Building a superpotential for a harmonic trap with a Gaussian dimple in two dimensions, one function at a time

In the continuum in two dimensions, H = −½∇² + V(r) (ħ = 1, unit mass), with V(r) = r²/2 − 20e^(−2r²). Bound the lowest level E with m = 0 and with |m| = 1 by factorizing H. Errors are relative to the kinetic energy.

Bounds are rounded outwards (lower ones down, upper ones up). Errors come from the printed numbers, unless stated otherwise.

For m = 0 and any φ(r), let A = d/dr − 1/(2r) + φ. On reduced radial functions H = ½A†A + L, where L = V + ½(φ′ + φ/r − φ²), so E ≥ inf L (Barta), as A†A ≥ 0. If the solution of Au = 0 has a finite norm and energy, it gives the upper bound ⟨L⟩. Maximizing inf L is a convex problem. Of 33 candidate terms, each step adds the one that does best and can be rounded and proved in interval arithmetic, with near ties going to the shorter formula. A few of the others, picked by rank, are compared with it, using unrounded and uncertified optima. The tables give each step's bounds, L at a few radii, and the time to round and prove the lower bound. Errors are measured from the middle of the node count's interval.

1. Alone, r/(1 + r²) leaves an error of 10%. Using r e^(−r²) instead would make it 1.3 times as large, and using r/√(0.25 + r²) instead would make it 2.2 times as large. With φ = 8r/(1 + r²), L = 0.5r² + 8/(1 + r²) − 40r²/(1 + r²)² − 20e^(−2r²) ≥ −12.36, tightest at r ≈ 0.33. Here u = √r (1 + r²)⁻⁴.
2. Adding r e^(−4r²) removes 83% of the error. That gain would be 84% as large with r/√(1 + r²), under 1% with √(1 + r) and under 1% with a constant. With φ = 9.2r/(1 + r²) − 1.27r e^(−4r²), L = 0.5r² + 9.2/(1 + r²) − 51.52r²/(1 + r²)² − 20e^(−2r²) − 1.27e^(−4r²) + 5.08r²e^(−4r²) + 11.684r²e^(−4r²)/(1 + r²) − 0.80645r²e^(−8r²) ≥ −12.07, tightest at r ≈ 0 and 0.44. Here u = √r (1 + r²)^(−4.6) exp(−0.15875e^(−4r²)).
3. Adding r/√(1 + r²) removes 90% of the error. That gain would be 90% as large with r e^(−r²), 17% with √(0.1 + r) and under 1% with 1/r. With φ = 4.53r/(1 + r²) − 0.573r e^(−4r²) + 4.026r/√(1 + r²), φ′ = −4.53(1 + r)(r − 1)/(1 + r²)² + 0.573(8r² − 1)e^(−4r²) + 4.026/(1 + r²)^(3/2) and L ≥ −12.017, tightest at r ≈ 0 and 0.44.
4. Adding r/√(0.25 + r²) removes 62% of the error. That gain would be 99% as large with r/(0.25 + r²). With φ = 4.44r/(1 + r²) − 0.73r e^(−4r²) + 3.798r/√(1 + r²) + 0.2409r/√(0.25 + r²), φ′ = −4.44(1 + r)(r − 1)/(1 + r²)² + 0.73(8r² − 1)e^(−4r²) + 3.798/(1 + r²)^(3/2) + 0.4818/(1 + 4r²)^(3/2) and L ≥ −12.0135, tightest at r ≈ 0.22, 0.53 and 1.4.
5. Adding r removes 67% of the error. That gain would be 55% as large with r e^(−25r²). With φ = 2.6r/(1 + r²) − 0.51r e^(−4r²) + 6.68r/√(1 + r²) + 0.107r/√(0.25 + r²) − 0.99493r, φ′ = −2.6(1 + r)(r − 1)/(1 + r²)² + 0.51(8r² − 1)e^(−4r²) + 6.68/(1 + r²)^(3/2) + 0.214/(1 + 4r²)^(3/2) − 0.99493 and L ≥ −12.01205, tightest at r ≈ 0.21 and 0.51.

A validated node count gives −12.01134495 < E < −12.01134494, with a kinetic energy near 3.48.
step | lower | error | upper | error | L(0.03) | L(0.15) | L(0.31) | L(0.52) | L(0.9) | time
1 | −12.36 | 10% | −11.965 | 1.3% | −12.01 | −12.15 | −12.36 | −11.91 | −9.02 | 10 ms
2 | −12.07 | 1.7% | −12.0070 | 0.12% | −12.069 | −12.056 | −12.053 | −12.047 | −10.893 | 40 ms
3 | −12.017 | 0.16% | −12.011332 | 0.00037% | −12.0169 | −12.0148 | −12.0143 | −12.0142 | −11.9275 | 80 ms
4 | −12.0135 | 0.062% | −12.0113423 | 0.000076% | −12.0104 | −12.0128 | −12.0126 | −12.0134 | −11.9665 | 0.1 s
5 | −12.01205 | 0.020% | u ∉ L² | – | −12.01099 | −12.01186 | −12.01170 | −12.01203 | −12.0009 | 0.2 s

Refitting without one term multiplies the final unrounded error by 100 (r/(1 + r²)), 22 (r e^(−4r²)), 12 (r/√(1 + r²)), 3.2 (r/√(0.25 + r²)) and 3.1 (r). At step 5 the dual optimum (uncertified), the lowest-energy distribution that these terms can't rule out, puts probabilities 0.612, 0.376 and 0.012 at r ≈ 0.208, 0.527 and 1.13. Its ⟨r⟩ ≈ 0.339 and ⟨V⟩ ≈ −15.5 compare with the true 0.334 and −15.5.

For |m| = 1, L = V + ½(φ′ + 3φ/r − φ²).

1. Alone, r/(1 + r²) leaves an error of 7.8%. Using r/√(0.25 + r²) instead would make it 1.7 times as large, and using r e^(−r) instead would make it 1.7 times as large. With φ = 8r/(1 + r²), L = 0.5r² + 16/(1 + r²) − 40r²/(1 + r²)² − 20e^(−2r²) ≥ −5.63, tightest at r ≈ 0.54. Here u = r^(3/2) (1 + r²)⁻⁴.
2. Adding r e^(−0.25r²) removes 81% of the error. That gain would be 89% as large with r/(4 + r²). With φ = 5r/(1 + r²) + 2.58r e^(−0.25r²), L = 0.5r² + 10/(1 + r²) − 17.5r²/(1 + r²)² + 5.16e^(−0.25r²) − 0.645r²e^(−0.25r²) − 12.9r²e^(−0.25r²)/(1 + r²) − 3.3282r²e^(−0.5r²) − 20e^(−2r²) ≥ −5.27, tightest at r ≈ 0.48 and 1.3. Here u = r^(3/2) (1 + r²)^(−5/2) exp(5.16e^(−0.25r²)).
3. Adding r e^(−4r²) removes 94% of the error. That gain would be 77% as large with r/√(0.25 + r²). With φ = 6r/(1 + r²) + 1.9459r e^(−0.25r²) − 0.54r e^(−4r²), φ′ = −6(1 + r)(r − 1)/(1 + r²)² + 0.97295(2 − r²)e^(−0.25r²) + 0.54(8r² − 1)e^(−4r²) and L ≥ −5.19, tightest at r ≈ 0.55 and 1.1.

A validated node count gives −5.185239 < E < −5.185238, with a kinetic energy near 5.68.
step | lower | error | upper | error | L(0.1) | L(0.33) | L(0.53) | L(0.79) | L(1) | time
1 | −5.63 | 7.8% | −5.154 | 0.55% | −4.15 | −5.15 | −5.62 | −5.04 | −4.21 | 10 ms
2 | −5.27 | 1.5% | −5.18497 | 0.0047% | −4.889 | −5.186 | −5.261 | −5.103 | −5.107 | 30 ms
3 | −5.19 | 0.084% | −5.18506 | 0.0031% | −5.1873 | −5.1858 | −5.1899 | −5.1814 | −5.1850 | 80 ms

At step 2 the dual optimum (uncertified), the lowest-energy distribution that these terms can't rule out, puts probabilities 0.883 and 0.117 at r ≈ 0.485 and 1.33. Its ⟨r⟩ ≈ 0.584 and ⟨V⟩ ≈ −10.9 compare with the true 0.557 and −10.9.

These factorizations alone put the excitation energy between 6.8213 and 6.8270.